Free energy of the Ising model with couplings of both signs on the trellis lattice with two types of bond

The infinite trellis lattice has sites A and B in each cell (x,y). With a bare letter meaning cell 0, the bonds of type 1 are the translates of A–A(1,0), A–B(0,−1) and B–B(1,0); those of type 2 are the translates of A–B and A–B(−1,0). Each site has a spin + or −, and δᵢⱼ is 1 for equal spins and 0 otherwise. The Boltzmann weight has a factor (1/3)^δᵢⱼ for each bond of type 1 and (8/7)^δᵢⱼ for each bond of type 2. Up to a shift of the energy's zero, that is H = −ΣJσᵢσⱼ with βJ₁ = −0.549 and βJ₂ = 0.067. Z sums these weights on a box of N sites with free boundaries. Bound p = lim (ln Z)/N, which is −βf per site.

Bounds are rounded outwards (lower ones down, upper ones up). Gaps and percentages come from the printed numbers, unless stated otherwise.

Label sublattices by x mod 2, and give the states +, − independent probabilities (1/19, 18/19) on A₀ and B₁; (18/19, 1/19) on A₁ and B₀. By Gibbs–Bogoliubov, p is at least any state's entropy plus its mean log weight, here 0.2062 + 0.1496 ln(1/3) + (1/2) ln(8/7), so p ≥ 0.1086.

Order the sites by y, then x, then letter, and write the weight as a product of one factor W per site, which depends on that site and on a few earlier ones, its shield. Summing over the last site turns its W into a number R(shield), and so on backwards, so each site multiplies Z by between min R and max R. Moving a positive factor from some sites in one W to their translates in another leaves p unchanged, and can make R more even. Each site is numbered 0, and its shield 1, 2, … is the first k of its list, but always includes those before the semicolon, with which it interacts.
A: B(−1,0), A(−1,0), B(0,−1); B(1,−1), B(2,−1), B(3,−1), B(4,−1), B(5,−1), B(−2,0), B(6,−1), B(−3,0), B(7,−1)
B: A, B(−1,0); B(1,−1), B(2,−1), B(−2,0), B(3,−1), B(−3,0), B(4,−1), B(−4,0), B(5,−1), B(6,−1), B(−5,0)
Shield states are listed up to reversing all spins.

With nothing moved, only the sites that interact with site 0 matter.
A: W = (1/3)^(δ₀₂ + δ₀₃) · (8/7)^δ₀₁, so R(+++) = 8/63 + 1 = 71/63, R(++−) = R(+−+) = 8/21 + 1/3 = 5/7, R(+−−) = 8/7 + 1/9 = 79/63.
B: W = (1/3)^δ₀₂ · (8/7)^δ₀₁, so R(++) = 8/21 + 1 = 29/21, R(+−) = 8/7 + 1/3 = 31/21.
Hence 5/7 × 29/21 ≤ e^(2p) ≤ 79/63 × 31/21, and −0.007 ≤ p ≤ 0.308.

At k = 2, move factors from 1,2 of B to 0,1 of A.
A: W = (1/3)^(δ₀₂ + δ₀₃) · (8/7)^δ₀₁ · (9/10)^δ₀₁, so R(+++) = 4/35 + 1 = 39/35, R(++−) = R(+−+) = 12/35 + 1/3 = 71/105, R(+−−) = 36/35 + 1/9 = 359/315.
B: W = (1/3)^δ₀₂ · (8/7)^δ₀₁ · (10/9)^δ₁₂, so R(++) = 80/189 + 10/9 = 290/189, R(+−) = 8/7 + 1/3 = 31/21.
Hence 71/105 × 31/21 ≤ e^(2p) ≤ 359/315 × 290/189, and −0.001 ≤ p ≤ 0.280.

At k = 4, move factors from 2,3 of A to 0,4 of A; 3,4 of A to 2,0 of B and 1,2 of B to 0,1 of A.
A: W = (1/3)^(δ₀₂ + δ₀₃) · (8/7)^δ₀₁ · (13/8)^(δ₀₄ − δ₂₃) · (16/13)^δ₃₄ · (12/13)^δ₀₁, so R(++++) = 0.9017, R(+++−) = 1.072, R(++−+) = 0.9048, R(++−−) = 1.099, R(+−++) = 1.114, R(+−+−) = 0.3516 + 0.5417 = 0.8933, R(+−−+) = 1.055 + 0.068 = 1.123, R(+−−−) = 0.9358.
B: W = (1/3)^δ₀₂ · (8/7)^δ₀₁ · (13/16)^δ₀₂ · (13/12)^δ₁₂, so R(+−++) = R(+−+−) = R(+−−+) = R(+−−−) = 8/7 + 13/48 = 475/336, and otherwise R = 715/504.
Hence, rounding outwards, 0.8933 × 475/336 ≤ e^(2p) ≤ 1.124 × 715/504, and 0.116 ≤ p ≤ 0.234.

At k = 5, move factors from 2,3 of A to 0,4 of A; 2,4 of A to 0,5 of A; 3,4 of A to 2,0 of B; 3,5 of A to 5,0 of B; 1,2 of B to 0,1 of A and 2,5 of B to 0,2 of B.
A: W = (1/3)^(δ₀₂ + δ₀₃) · (8/7)^δ₀₁ · (13/8)^(δ₀₄ − δ₂₃) · (11/13)^(δ₀₅ − δ₂₄) · (11/9)^δ₃₄ · (13/14)^δ₃₅ · (12/13)^δ₀₁, so R(+++++) = 0.9584, R(++++−) = 0.9214, R(+++−+) = 0.9852, R(+++−−) = 0.0721 + 0.8462 = 0.9183, R(++−++) = 0.9654, R(++−+−) = 0.9366, R(++−−+) = 1.026, R(++−−−) = 0.9193, R(+−+++) = 0.9271, R(+−++−) = 0.698 + 0.345 = 1.043, R(+−+−+) = 0.9210, R(+−+−−) = 0.9573, R(+−−++) = 0.9610, R(+−−+−) = 1.033, R(+−−−+) = 0.9540, R(+−−−−) = 0.9969.
B: W = (1/3)^δ₀₂ · (8/7)^δ₀₁ · (9/11)^δ₀₂ · (14/13)^δ₀₅ · (13/12)^δ₁₂ · (23/24)^(δ₀₂ − δ₂₅), so R(++++−) = R(+++−−) = R(++−+−) = R(++−−−) = 0.3236 + 1.1667 ≈ 1.490, R(+−+++) = R(+−+−+) = R(+−−++) = R(+−−−+) = 1.231 + 0.261 = 1.492, R(+−++−) = R(+−+−−) = R(+−−+−) = R(+−−−−) = 1.1925 + 0.2937 ≈ 1.486, and otherwise R = 1.494.
Hence, rounding outwards, 0.9182 × 1.486 ≤ e^(2p) ≤ 1.044 × 1.495, and 0.155 ≤ p ≤ 0.223.

Next, arbitrary moved factors are optimized for each side separately, the lower one by a local search. The upper bound is then the Markov entropy decomposition, which replaces the entropy per site by that of a site given its shield. Gaps are relative to Δ = p + 0.0640, the gain over uniformly random states, which is 0.253 at the midpoint of the best bounds.
k | shield states | p ≥ | p ≤ | gap/Δ | time
2 | 6 | 0.008 | 0.264 | 101% | 0.07 s
3 | 8 | 0.008 | 0.264 | 101% | 0.08 s
4 | 16 | 0.172 | 0.217 | 18% | 0.1 s
5 | 32 | 0.179 | 0.200 | 8.3% | 0.1 s
6 | 64 | 0.182 | 0.196 | 5.5% | 0.1 s
8 | 256 | 0.1857 | 0.1913 | 2.2% | 0.3 s
10 | 1,024 | 0.1871 | 0.1902 | 1.2% | 2 s
12 | 4,096 | 0.1876 | 0.1897 | 0.83% | 39 s

Adding B(1,−1) for A and B(2,−1) for B at k = 4 divides the gap by 5.7, while adding B(1,−1) for B at k = 3 doesn't change it to the digits shown. The table's lower bounds first beat the product state's at k = 4. The Bethe approximation, 0.1539, lies 13% of Δ below the best lower bound. At k = 8, the upper bound is 0.308 with nothing moved, no better with one-site factors, 0.1924 with pairs, no better with triples, 0.1914 with four-site factors and 0.1913 with all. Leaving one site that doesn't interact with site 0 out of a k = 8 shield raises the unrounded upper bound by these shares of Δ: for A, B(1,−1) 18%, B(2,−1) 6.7%, B(3,−1) 2.8%, B(4,−1) 0.44%, B(5,−1) 0.036%; for B, B(1,−1) 1.1%, B(2,−1) 1.0%, B(−2,0) 6.0%, B(3,−1) 0.57%, B(−3,0) 1.3%, B(4,−1) 0.38%.

The local distribution that attains the k = 12 upper bound has, uncertified, ⟨δᵢⱼ⟩ = 0.174 on type 1 and ⟨δᵢⱼ⟩ = 0.514 on type 2, against 0.100 and 0.500 in the product state. With the weight (8/7)^(δᵢⱼ) changed to w^(δᵢⱼ), w = 80/77 gives p ≤ 0.1410 and w = 44/35 gives p ≤ 0.2389. As p is convex in ln w, with slope ⟨δᵢⱼ⟩ on type 2, chords to p ≥ 0.1876 prove 0.488 ≤ ⟨δᵢⱼ⟩ ≤ 0.539, averaged over bonds of type 2.